Cutting a seven-site cluster with 14 bonds into fragments: lower bounds in the attractive Hubbard model

The seven sites have one orbital each, and the 14 bonds are 1–2–…–7, 1–4, 1–6, 2–5, 2–7, 3–6, 3–7, 4–7 and 5–7. The Hamiltonian is H = −t Σ hᵢⱼ + U Σ nᵢ↑nᵢ↓, where hᵢⱼ = Σσ (c†ᵢσ cⱼσ + h.c.) hops along a bond. Here t = 1 and U = −4, so energies are in units of t.

We bound E₀, the lowest energy of this finite lattice model with five electrons, using interacting pieces of at most six sites.

Bounds are rounded outwards (lower ones down, upper ones up, after a tiny safety margin that can shift even round values). Gaps and percentages come from the printed numbers.

From above, the best determinant found gives −13.919 and a Lanczos vector of spin 1/2 over 735 determinants gives E₀ ≤ −14.328, with a hopping energy of −8.04. For a lower bound, put xᵢ = nᵢ − 1 and qᵢ = xᵢ²/2. Since Σxᵢ = −2, the on-site terms equal −4Σqᵢ + 4, and any multiple μ(Σxᵢ + 2) can be subtracted. If H is cut into pieces, E₀ is at least the sum of their lowest eigenvalues, each taken over all electron numbers N and spins S (Anderson's bound).

Start with the bonds. Each term is shared equally among those of the 14 pieces that contain it. Here μ = −3, which leaves a constant of 10. Like pieces share a row.

piece | how many | N, S | energy ≥
−h₁₂ − (4/3)q₁ − q₂ + x₁ + (3/4)x₂ | 3 | 0, 0 | −2.917
−h₂₃ − (q₂ + q₃) + (3/4)(x₂ + x₃) | 6 | 2, 0 | −2.562
−h₂₇ − q₂ − 0.8q₇ + 0.75x₂ + 0.6x₇ | 5 | 2, 0 | −2.509

So E₀ ≥ 10 − 3×2.917 − 6×2.562 − 5×2.509 = −26.668. The pieces' ground states disagree: ⟨q₂⟩ is 0.307 in {2, 7} but 0.500 in {1, 2} (the symmetry-averaged trial state has 0.415). Moving a little of a term to the piece where it contributes the higher energy raises the sum.

The next table tunes the shares, then adds a free-electron piece that spans the whole graph (its minimum is −Σ|one-electron levels|), and then lets overlapping pieces trade terms Sᵢ·Sⱼ, xᵢxⱼ and longer hops that cancel in the sum. Each entry has its own tuned μ. A piece that lies inside a larger one is dropped.

pieces | how many | sites in each | equal | tuned | free piece | trades | gap/hopping energy | seconds
bonds | 14 | 2 | −26.64 | −25.80 | −18.03 | −18.03 | 46% | 0.5
stars (a site and its neighbours) | 5 | 4–6 | −18.47 | −17.13 | −16.45 | −16.31 | 25% | 5.3
connected triples | 31 | 3 | −24.37 | −23.27 | −17.52 | −17.24 | 36% | 2.0
triangles and squares | 18 | 3–4 | −21.08 | −20.53 | −17.49 | −17.19 | 36% | 1.1
connected sets of four | 34 | 4 | −20.59 | −19.42 | −17.08 | −16.87 | 32% | 4.0
fused triangles and squares (joined in pairs where they share two or more sites) | 6 | 6 | −16.66 | −16.36 | −16.25 | −16.09 | 22% | 16

For the fused triangles and squares, the three steps remove 13%, 5% and 7% of the equal shares' gap.

Here is a whole certificate on the fused triangles and squares, with the shares from the column “free piece” rounded. Here μ = 0, which leaves a constant of 4. Copies are images under the symmetries of H. A piece's slack is its mean in the symmetry-averaged trial state less its bound.

piece | copies | N, S | energy ≥ | slack
−0.1q₁ | 1 | 0, 0 or 2, 0 | −0.051 | 0.008
−0.2(h₁₂ + h₁₄) − 0.3(h₂₃ + h₂₅ + h₂₇ + h₃₄ + h₃₇ + h₄₅ + h₄₇ + h₅₇) + 0.1q₁ − 1.8(q₂ + q₄) − 1.2(q₃ + q₅) − 1.3q₇ | 3 | 5, 1/2 | −4.741 | 0.498
−0.2(h₁₂ + h₁₄ + h₁₆) − 0.1(h₂₃ + h₂₇ + h₃₄ + h₃₆ + h₄₇ + h₆₇) − 2.1q₁ − 0.2(q₂ + q₄ + q₆) − 0.4q₃ − 0.05q₇ | 2 | 6, 0 | −2.079 | 0.161
−0.2(h₁₂ + h₁₄ + h₁₆ + h₂₇ + h₄₇ + h₆₇) − 0.3(h₂₃ + h₂₅ + h₃₄ + h₃₆ + h₄₅ + h₅₆) − 0.1(h₃₇ + h₅₇) | 1 | free | −1.922 | 0.201

So E₀ ≥ 4 − 0.051 − 3×4.741 − 2×2.079 − 1.922 = −16.354. The slacks of all copies add up to 2.025, which is this certificate's gap up to rounding, and 74% of that lies in the piece on {1, 2, 3, 4, 5, 7} and its images. The best entry in the table of all the cuts gives −16.09 ≤ E₀ ≤ −14.328.